Low levels of the Deutsch potential, bounded by tangent power laws

In the continuum in three dimensions, H = −½∇² + V(r) in atomic units, with V(r) = −(1 − e^(−r))/r. A level (n,ℓ) has n radial nodes and angular momentum ℓ. Bound (0,0), (0,1), (1,0), (0,2), (1,1), (0,3), (2,0), (1,3) and (3,0), with errors relative to each level's binding energy.

Bounds are rounded outwards (lower ones down, upper ones up). Errors and gaps come from the printed numbers.

Here V′ = 1/r² − (1 + r)e^(−r)/r² is positive, and V″ = (2 + 2r + r²)e^(−r)/r³ − 2/r³. If V is a convex function of h(r), each tangent c + a h lies below V and bounds every level from below, by min–max. Concavity gives upper bounds. Any contact radius t is valid. The tables round the best t, and give the tangent's a and c, the level in the potential a h, and the bound that results. Errors are measured from the middle of the node count's intervals, in the last table.

For h = −1/r, rV″ + 2V′ = e^(−r) is positive, so V is convex in h. Then a = 1 + (−1 − t)e^(−t) and c = −e^(−t). The Coulomb levels give E ≥ c − 0.5a²/N², with N = n + ℓ + 1. This is best where t³V′ = t − t(1 + t)e^(−t) equals N².
level | N | t | a | c | level of a h | lower | error
(0,0) | 1 | 1.83 | 0.5460 | −0.1604 | −0.1491 | −0.310 | 21%
(0,1) | 2 | 4.3 | 0.92809 | −0.01357 | −0.10767 | −0.1213 | 7.0%
(1,0) | 2 | 4.3 | 0.92809 | −0.01357 | −0.10767 | −0.1213 | 35%
(0,2) | 3 | 9 | 0.99877 | −0.000123 | −0.055419 | −0.05555 | 0.75%
(1,1) | 3 | 9 | 0.9988 | −0.00012 | −0.05542 | −0.0556 | 6.9%
(0,3) | 4 | 16 | 0.9999981 | −0.00000011 | −0.03124988 | −0.0312500 | 0.030%
(2,0) | 3 | 9 | 0.9988 | −0.00012 | −0.05542 | −0.0556 | 25%
(1,3) | 5 | 25 | 1.000000 | −1×10⁻¹¹ | −0.02000000 | −0.0200001 | 0.037%
(3,0) | 4 | 16 | 1.000 | −1×10⁻⁷ | −0.03125 | −0.0313 | 18%

For h = r², rV″ − V′ = (3/r² + 3/r + 1)e^(−r) − 3/r² is negative, so V is concave in h. Then a = 0.5/t³ − 0.5(1 + t)e^(−t)/t³ and c = 0.5(3 + t)e^(−t)/t − 1.5/t. The oscillator gives E ≤ c + M√(0.5a), with M = 4n + 2ℓ + 3. This is best where t³V′ = t − t(1 + t)e^(−t) equals 0.25M².
level | M | t | a | c | level of a h | upper | error
(0,0) | 3 | 2.9 | 0.01610 | −0.4613 | 0.2692 | −0.192 | 25%
(0,1) | 5 | 6.3 | 0.001973 | −0.2367 | 0.1570 | −0.079 | 30%
(1,0) | 7 | 12.3 | 0.00026868 | −0.12195 | 0.08113 | −0.0408 | 55%
(0,2) | 7 | 12.3 | 0.00026868 | −0.12195 | 0.08113 | −0.0408 | 26%
(1,1) | 9 | 20 | 0.00006250 | −0.07500 | 0.05031 | −0.0246 | 53%
(0,3) | 9 | 20 | 0.00006250 | −0.07500 | 0.05031 | −0.0246 | 21%
(2,0) | 11 | 30 | 0.00001852 | −0.05000 | 0.03347 | −0.0165 | 63%
(1,3) | 13 | 42 | 6.749×10⁻⁶ | −0.03571 | 0.02388 | −0.0118 | 41%
(3,0) | 15 | 56 | 2.847×10⁻⁶ | −0.02679 | 0.01790 | −0.0088 | 67%

For h = r, V″ = (2 + 2r + r²)e^(−r)/r³ − 2/r³ is negative, so V is concave in h. Then a = 1/t² − (1 + t)e^(−t)/t² and c = (2/t + 1)e^(−t) − 2/t. By scaling, E ≤ c + 0.5ε(2a)^(2/3), where ε is a node-count bound for −∇² + r.
level | ε | t | a | c | level of a h | upper | error
(0,0) | 2.3382 | 2.6 | 0.108375 | −0.63782 | 0.42185 | −0.215 | 16%
(0,1) | 3.3613 | 5.7 | 0.03009 | −0.3464 | 0.2581 | −0.088 | 22%
(1,0) | 4.088 | 10.1 | 0.0097985 | −0.197971 | 0.148573 | −0.0493 | 45%
(0,2) | 4.2482 | 11.4 | 0.0076936 | −0.17543 | 0.13141 | −0.0440 | 20%
(1,1) | 4.8845 | 17.3 | 0.0033412 | −0.11561 | 0.08665 | −0.0289 | 44%
(0,3) | 5.051 | 19.1 | 0.002741 | −0.10471 | 0.07852 | −0.0261 | 16%
(2,0) | 5.5206 | 25 | 0.001600 | −0.08000 | 0.05994 | −0.0200 | 55%
(1,3) | 6.3322 | 38 | 0.0006925 | −0.05263 | 0.03934 | −0.0132 | 34%
(3,0) | 6.7868 | 46 | 0.00047259 | −0.043478 | 0.032682 | −0.0107 | 60%

A validated node count gives the true levels. They are shown with the gap between the best bounds above, the uncertified mean radius, and the local power 1 + rV″/V′ there:
level | E between | envelope gap | ⟨r⟩ | power
(0,0) | −0.2563 and −0.2562 | 37% | 2.75 | −0.36
(0,1) | −0.11335 and −0.11334 | 29% | 5.66 | −0.89
(1,0) | −0.09003 and −0.09002 | 80% | 8.23 | −0.98
(0,2) | −0.055136 and −0.055135 | 21% | 10.6 | −1.00
(1,1) | −0.05200 and −0.05199 | 51% | 13.4 | −1.00
(0,3) | −0.03124062 and −0.03124061 | 16% | 18.0 | −1.00
(2,0) | −0.04459 and −0.04458 | 80% | 16.8 | −1.00
(1,3) | −0.01999273 and −0.01999272 | 34% | 31.5 | −1.00
(3,0) | −0.02648 and −0.02647 | 78% | 28.3 | −1.00

Of the eight steps between these levels in order of energy, the envelopes prove (0,0) < (0,1). Convexity in −1/r itself (Baumgartner–Grosse–Martin) puts (1,0) above (0,1), (1,1) above (0,2) and (2,0) above (1,1), in fact by 0.023, 0.0031 and 0.0074. Concavity in r² puts (1,0) below (0,2) and (1,1) below (0,3), in fact by 0.035 and 0.021.